Temple's bound for H₁₀⁹⁺ as a twisted pentagonal prism

Nuclei 1–5 (charge 1) are at height z = 1, 1.7 from the z axis, at azimuths 9°, 81°, …, 297°; nuclei 6–10 (charge 1) are at height z = −1, 1.7 from the z axis, at azimuths −9°, 63°, …, 279°. They are held fixed. An electron in ℝ³, at distances r₁, …, r₁₀ from them, has H = −½Δ − 1/r₁ − … − 1/r₁₀ in atomic units. We enclose its ground energy E from a trial function's mean ⟨H⟩ and variance σ².

Bounds are rounded outwards (lower ones down, upper ones up), and gaps come from the printed numbers. Each basis's ⟨H⟩ and Eckart's numerator are rounded up, and ρ and Eckart's denominator down.

The point group D₅ makes all 10 sites equivalent. The distances, which the sums use unrounded, are
site | to 1–10 | others' charge/distance, summed | ⟨H⟩ in its 1s orbital
1 | 1.998 (×2), 2.07, 2.53, 3.13, 3.23 (×2), 3.63, 3.91 | 3.35 | −3.75

The ground state has no node, so the group leaves it unchanged, and all trial functions below are invariant too. If ρ is at most the next level of that symmetry, then ⟨(H−E)(H−ρ)⟩ ≥ 0, so E ≥ ⟨H⟩ − σ²/(ρ − ⟨H⟩) once ⟨H⟩ < ρ. Birman–Schwinger with N Sturmian shells on each of the 10 sites and a bounded tail certifies these floors under the first three such levels:
N | lowest | second | third | time
2 | −8.03 | −6.34 | −6.20 | 40 ms
4 | −4.75 | −3.60 | −3.28 | 40 ms
6 | −4.56 | −3.19 | −2.95 | 80 ms
8 | −4.54 | −3.16 | −2.94 | 0.2 s
12 | −4.54 | −3.15 | −2.94 | 1.6 s
16 | −4.530 | −3.147 | −2.932 | 13 s
So take ρ = −3.15.

As a first trial function u, add up
10e^(−0.5rᵢ²) + 6e^(−3rᵢ²) for i = 1–10.
With T = −½Δ and V = T − H, normalized u has ⟨T⟩ = 0.38, ⟨V⟩ = 4.70, ‖Tu‖² = 0.622, 2⟨Tu,Vu⟩ = 4.671 and ⟨V²⟩ = 23.260. So ⟨H⟩ is in [−4.32, −4.31] and σ² = ‖Hu‖² − ⟨H⟩² ≈ 0.622 − 4.671 + 23.260 − 18.635, from unrounded integrals, is at most 0.576, which gives E ≥ −4.32 − 0.576/1.16 ≥ −4.82.

Now give each site Gaussians with exponents 0.025×2.5ʲ, j = 0–31 for s, 1–10 for p, 1–6 for d and 2–4 for f, and keep their combinations of that symmetry; the interval integrals take 39 s. Temple uses the Ritz vector, and Lehmann's bound is Temple's maximized over the basis, which grows in j or in angular momentum, whichever gives the smaller σ². The split is the percentage of σ² within 0.12 of a site, from 0.12 to 1.2, and beyond 1.2 (uncertified).
basis | size | ⟨H⟩ | σ² ≤ | split | Temple | Lehmann | its gap/(−E)
s, j≤3 | 4 | −4.299 | 0.744 | 23/49/28 | −4.95 | −4.90 | 13%
sp, j≤3 | 13 | −4.475 | 0.384 | 35/51/14 | −4.77 | −4.74 | 5.9%
sp, j≤6 | 25 | −4.510 | 0.242 | 68/16/16 | −4.69 | −4.67 | 3.5%
sp, j≤10 | 41 | −4.5116 | 0.0937 | 41/19/40 | −4.581 | −4.565 | 1.2%
spd, j≤10 | 71 | −4.5288 | 0.0361 | 96/2/2 | −4.555 | −4.545 | 0.36%
spd, j≤15 | 76 | −4.52889 | 0.00480 | 76/7/17 | −4.5324 | −4.5322 | 0.073%
spd, j≤20 | 81 | −4.528891 | 0.00155 | 26/23/51 | −4.53002 | −4.52963 | 0.016%
spdf, j≤20 | 102 | −4.529055 | 0.000408 | 91/4/5 | −4.52936 | −4.52934 | 0.0063%
spdf, j≤25 | 107 | −4.5290552 | 7.64×10⁻⁵ | 53/23/24 | −4.529111 | −4.529106 | 0.0011%
spdf, j≤31 | 113 | −4.5290552 | 4.14×10⁻⁵ | 13/43/44 | −4.529086 | −4.529080 | 0.00055%
In the last row Temple's bound is 4.14×10⁻⁵/1.38 ≈ 3.0×10⁻⁵ under ⟨H⟩, and beats the Sturmian floor −4.530.

Raising the top exponent from 238 to 23283 divides σ² by 7.5 and lifts Temple's bound by 0.023, while the unrounded ⟨H⟩ moves by 6×10⁻⁶.

Leaving out some of the 113 functions moves the two unrounded bounds as follows:
left out | ⟨H⟩ rises by | Lehmann falls by
j>10 | 5.5×10⁻⁶ | 0.0070
exponents up to 0.0625 | 2.6×10⁻⁶ | 7.1×10⁻⁶
p | 0.0030 | 0.011
d | 0.0038 | 0.0014
f | 0.00016 | 0.00023

The second level's floor from N = 2, −6.34, is under E itself and can't serve as ρ. With ρ = −3.6 from N = 4, Temple's last gap would be 4.5×10⁻⁵ in place of 3.0×10⁻⁵. Ignoring symmetry, ρ couldn't exceed the first excited level, about −4.033 (uncertified), which would widen the gap at least 2.7-fold. Lehmann's method with two levels under ρ = −2.94 gives E ≥ −4.529078. Its floor for the second level of this symmetry is no better than the Sturmian one, which, with the second Ritz value, puts that level in [−3.1470, −3.1451], which is [1.3820, 1.3840] above E. By Eckart's inequality, at most (⟨H⟩ − E)/(ρ − E) ≤ 2.3×10⁻⁵/1.37 ≤ 1.7×10⁻⁵ of the last Ritz vector's squared norm lies outside the true state. Altogether −4.529078 ≤ E ≤ −4.5290552.